Zero-point isotope shift between ⁶⁹Ga¹⁴N and ⁷¹Ga¹⁴N

The ³Π state of ⁶⁹Ga¹⁴N, not rotating and with electron spin ignored, is modelled in cm⁻¹ on the whole line by

H = −4.69291 d²/dx² + V, V = 20110y² + 800y³ + 1800y⁴ − 400y⁵, y = 1 − e⁻ˣ < 1.

Here x = 1.8(r − 1.858) for a bond length r in Å, and the reduced mass 11.63856 u gives the kinetic coefficient K = 4.69291. V was fitted to CCSD(T)/def2-TZVPP energies from 1.63 to 2.29 Å (rms error 5 cm⁻¹ about its unrounded minimum) and made to keep a single well outside that range; the rounded numbers define H.

For ⁷¹Ga¹⁴N (reduced mass 11.69422 u) V is the same and K = 4.670574. With E(K) the lowest eigenvalue, bound Δ = E(4.69291) − E(4.670574), and the rms spread of r in ⁶⁹Ga¹⁴N. All claims are about this model, not about experiment.

Bounds, including derived ones and any figure marked "at least", are rounded outwards (lower ones down, upper ones up). Percentages of Δ come from the printed bounds, and ⟨V⟩ is the printed upper bound less the kinetic energy.

Sturm's theorem gives V ≥ 20060(y + 0.00018)² − 0.16, a Morse curve, so at each K used below

E(K) ≥ 1.00018√(20060K) − K/4 − 0.16.

This is 305.544 for ⁶⁹Ga¹⁴N and 304.818 for ⁷¹Ga¹⁴N. The state exp(−px − be⁻ˣ) has kinetic energy Kp/2. For ⁶⁹Ga¹⁴N, p = 65.13 and b = 65.6 give 152.82461 and ⟨V⟩ ≈ 153.56295, so E ≤ 306.38756, with energy variance 1.482. For ⁷¹Ga¹⁴N, p = 65.23 and b = 65.7 give 152.33077 and ⟨V⟩ ≈ 153.32878, so E ≤ 305.65955, with energy variance 1.456. From V ≥ 20000y², the next levels are at least 908.5 and 906.3. Temple's inequality subtracts 1.482/602.11 and 1.456/600.64, leaving the lower bounds 306.38509 and 305.65712.

Subtracting gives −0.2 ≤ Δ ≤ 1.6 with the Morse bound, which does not even fix the sign. But H is linear in K, so E(K) is concave, and the slope Δ/0.022336 lies between those of chords reaching a distance h further out on either side, to fictitious masses. Errors in E are then multiplied by 0.022336/h, while curvature costs more as h grows. With h = 0.7, the Morse formula gives E(5.39291) ≥ 327.46 and E(3.970574) ≥ 281.12, so

(327.46 − 306.38756)/0.7 ≤ Δ/0.022336 ≤ (305.65955 − 281.12)/0.7, or 0.67 ≤ Δ ≤ 0.79.

The table repeats this with three grades of bound on E, each also calculated at the fictitious masses. The last multiplies the trial state by a sextic in y (4 ms per mass), which gives [306.3867208, 306.3867209] and [305.6586695, 305.6586696] for the two real ones.

Δ from | Morse | Temple | Temple, 7 functions
subtraction | [−0.2, 1.6] | [0.7255, 0.7305] | [0.7280512, 0.7280514]
h = 2 | [0.65, 0.84] | [0.66, 0.84] | [0.66, 0.84]
h = 0.7 | [0.67, 0.79] | [0.701, 0.759] | [0.701, 0.759]
h = 0.2 | [0.62, 0.83] | [0.719, 0.738] | [0.719, 0.737]
h = 0.05 | [0.34, 1.11] | [0.7241, 0.7320] | [0.7252, 0.7309]
h = 0.009 | [−1.4, 2.9] | [0.720, 0.736] | [0.7268, 0.7293]

With the Morse bound, chords at h = 0.7 narrow the width from 247% of Δ to 16%. With Temple's, subtraction (0.69% of Δ) beats the best chords (1.1%, at h = 0.05). With 7 functions, subtraction (2.7×10⁻⁵% of Δ) beats the best chords (0.34%, at h = 0.009). The table's best ends give 0.7280512 ≤ Δ ≤ 0.7280514 cm⁻¹. The harmonic rule √20110·(√4.69291 − √4.670574) = 0.73194 is too high by at least 0.0038; less the Morse term 0.022336/4 it is 0.72636, too low by at least 0.0016.

The slope dE/dK is ⟨−d²/dx²⟩. Chords to K = 4.69291 ± 0.005, with 11 functions, put it between 32.5476 and 32.5652, so Heisenberg's inequality gives Var x ≥ 1/(4·32.5652). In the other direction, the sum rule Σₙ(Eₙ − E₀)|x₀ₙ|² = 4.69291 gives Var x ≤ 4.69291/(E₁ − E₀). From V ≥ 20200(y + 0.0009)² − 5, E₂ ≥ 1506, and Lehmann's method with 10 functions proves E₁ − E₀ ≥ 606.784. Dividing by the scale 1.8 Å⁻¹, the rms spread of r in ⁶⁹Ga¹⁴N lies in [4.867, 4.886] pm. A grid solution has 4.877 pm, with 0.71% of the sum rule beyond n = 1 (both uncertified). The harmonic value 4.8553 pm is too low by at least 0.011 pm.

Gaps and ratios use the printed bounds unless stated. Intermediate decimals and uncertified values are each rounded from full precision.